Entropy of a three-state model with anisotropic exclusions on the square lattice

Each site of the infinite square lattice is in one of the states a, b, c. Neighbours along x may not form the pairs ac, bb or cc, and neighbours along y may not form the pairs ac or cc, in either order. All allowed configurations have weight 1. Bound κ = lim Z^(1/N), where Z sums these weights on a rectangle of N sites with free boundaries. The entropy per site is ln κ.

Bounds are rounded outwards (lower ones down, upper ones up). Gaps and percentages come from the printed numbers.

Let λₙ and μₙ be the growth factors of Z per row on an open strip and on a cylinder, with rows of n sites along y. Building Z column by column instead uses a matrix S that is symmetric, because the weights are mirror symmetric. Rayleigh's principle for S, with half of a strip as trial vector, gives κ^(n−m) ≥ λₙ/λₘ for odd m < n, and tr Sⁿ gives κⁿ ≤ μₙ for even n (Calkin–Wilf).

Each growth factor is the top eigenvalue of a transfer matrix T. Rows equivalent under spatial symmetry form one class. Entry (i, j) sums the weights of all rows of class j that can follow one of class i. Rows that are forbidden, or that nothing can follow, are left out.

Strip of 1, on a, b, c: T = [1 1 0; 1 0 1; 0 1 0] has the characteristic factor x³ − x² − 2x + 1, so λ₁ ≈ 1.8019.
Strip of 2, on aa, ab, bb, bc: T = [1 2 1 0; 1 1 0 1; 1 0 0 0; 0 1 0 1] has the characteristic factor x³ − 3x² − x + 4, so λ₂ ≈ 2.8608. Closing it changes nothing, so μ₂ = λ₂.
Strip of 3, on aaa, aab, aba, abb, abc, bab, bbb, bbc, bcb, cbc: T = [1 2 1 2 0 1 1 0 0 0; 1 1 1 1 1 0 0 1 0 0; 1 2 0 0 0 1 0 0 1 0; 1 1 0 0 0 0 0 0 0 0; 0 1 0 0 0 1 0 0 1 0; 1 0 1 0 2 0 0 0 0 1; 1 0 0 0 0 0 0 0 0 0; 0 1 0 0 0 0 0 0 0 0; 0 0 1 0 2 0 0 0 0 1; 0 0 0 0 0 1 0 0 1 0] maps (46, 33, 33, 17, 16, 26, 10, 7, 16, 9) to (215, 152, 154, 79, 75, 120, 46, 33, 74, 42), so 46/10 ≤ λ₃ ≤ 33/7. Numerically, λ₃ ≈ 4.6454.
Cylinder of 3, on aaa, aab, abb, bbb, bbc: T = [1 3 3 1 0; 1 2 1 0 1; 1 1 0 0 0; 1 0 0 0 0; 0 1 0 0 0] has the characteristic factor x³ − 2x² − 9x − 5, so μ₃ ≈ 4.3395.
Strip of 4, on aaaa, aaab, aaba, aabb, aabc, abab, abba, abbb, abbc, abcb, baab, babb, babc, bbbb, bbbc, bbcb, bcbc, cbbc: T = [1 2 2 2 0 2 1 2 0 0 1 2 0 1 0 0 0 0; 1 1 2 1 1 1 1 1 1 0 0 0 1 0 1 0 0 0; 1 2 1 1 0 1 0 0 0 1 1 1 0 0 0 1 0 0; 1 1 1 1 0 0 0 0 0 0 0 0 0 0 0 0 0 0; 0 1 0 0 0 1 0 0 0 1 1 1 0 0 0 1 0 0; 1 1 1 0 1 1 0 0 0 1 0 0 1 0 0 0 1 0; 1 2 0 0 0 0 0 0 0 0 1 0 0 0 0 0 0 0; 1 1 0 0 0 0 0 0 0 0 0 0 0 0 0 0 0 0; 0 1 0 0 0 0 0 0 0 0 1 0 0 0 0 0 0 0; 0 0 1 0 1 1 0 0 0 1 0 0 1 0 0 0 1 0; 1 0 2 0 2 0 1 0 2 0 0 0 0 0 0 0 0 1; 1 0 1 0 1 0 0 0 0 0 0 0 0 0 0 0 0 0; 0 1 0 0 0 1 0 0 0 1 0 0 1 0 0 0 1 0; 1 0 0 0 0 0 0 0 0 0 0 0 0 0 0 0 0 0; 0 1 0 0 0 0 0 0 0 0 0 0 0 0 0 0 0 0; 0 0 1 0 1 0 0 0 0 0 0 0 0 0 0 0 0 0; 0 0 0 0 0 1 0 0 0 1 0 0 1 0 0 0 1 0; 0 0 0 0 0 0 0 0 0 0 1 0 0 0 0 0 0 0] maps (106, 76, 73, 39, 34, 55, 41, 24, 17, 31, 53, 28, 27, 14, 10, 14, 17, 7) to (804, 575, 551, 294, 257, 419, 311, 182, 129, 237, 402, 213, 206, 106, 76, 107, 130, 53), so 294/39 ≤ λ₄ ≤ 130/17. Numerically, λ₄ ≈ 7.5791.
Cylinder of 4, on aaaa, aaab, aabb, abab, abbb, abcb, bbbb, bbbc, bcbc: T = [1 4 4 2 4 0 1 0 0; 1 3 2 1 1 1 0 1 0; 1 2 1 0 0 0 0 0 0; 1 2 0 1 0 2 0 0 1; 1 1 0 0 0 0 0 0 0; 0 1 0 1 0 2 0 0 1; 1 0 0 0 0 0 0 0 0; 0 1 0 0 0 0 0 0 0; 0 0 0 1 0 2 0 0 1] maps (43, 29, 16, 21, 10, 11, 6, 4, 7) to (311, 208, 117, 151, 72, 79, 43, 29, 50), so 50/7 ≤ μ₄ ≤ 117/16. Numerically, μ₄ ≈ 7.2079.

Each eigenvalue lies between a Rayleigh quotient and the largest ratio (Tv)ᵢ/vᵢ of a positive vector (Collatz–Wielandt), and what follows uses those enclosures unrounded, or the exact values. The table takes the best m, and gives the least gap so far in ln κ over the entropy, Δ ≈ 0.492 per site.
n | m | κ ≥ | κ ≤ | gap/Δ | time
2 | 1 | 1.5876 | 1.6914 | 13% | <0.01 s
3 | 1 | 1.6056 | – | 11% | <0.01 s
4 | 3 | 1.6315 | 1.6386 | 0.88% | <0.01 s
5 | 3 | 1.6329 | – | 0.71% | <0.01 s
6 | 5 | 1.63524 | 1.63591 | 0.083% | <0.01 s
7 | 5 | 1.63538 | – | 0.066% | <0.01 s
8 | 7 | 1.635602 | 1.635671 | 0.0086% | 0.05 s
9 | 7 | 1.635615 | – | 0.0070% | 0.08 s
10 | 9 | 1.6356366 | 1.6356444 | 0.00097% | 1 s
11 | 9 | 1.6356379 | – | 0.00081% | 1 s
12 | 11 | 1.63563990 | 1.63564086 | 0.00012% | 11 s

Parity matters here: μ₃^(1/3) = 1.6311 is below κ. In ln κ, the row n = 4 lies 0.52% of Δ below the best lower bound and 0.37% above the best upper one, whereas the naive λ₄^(1/4) = 1.659 lies 2.9% above the upper. Strips and cylinders with rows along x give 1.6353 ≤ κ ≤ 1.6366 up to n = 8.

Altogether 0.49203410 ≤ ln κ ≤ 0.49203470. Averaging each interaction independently, like Pauling, gives κ ≈ 3 × 2/3 × 5/9 = 1.1111, whose logarithm lies 79% of Δ below the lower bound.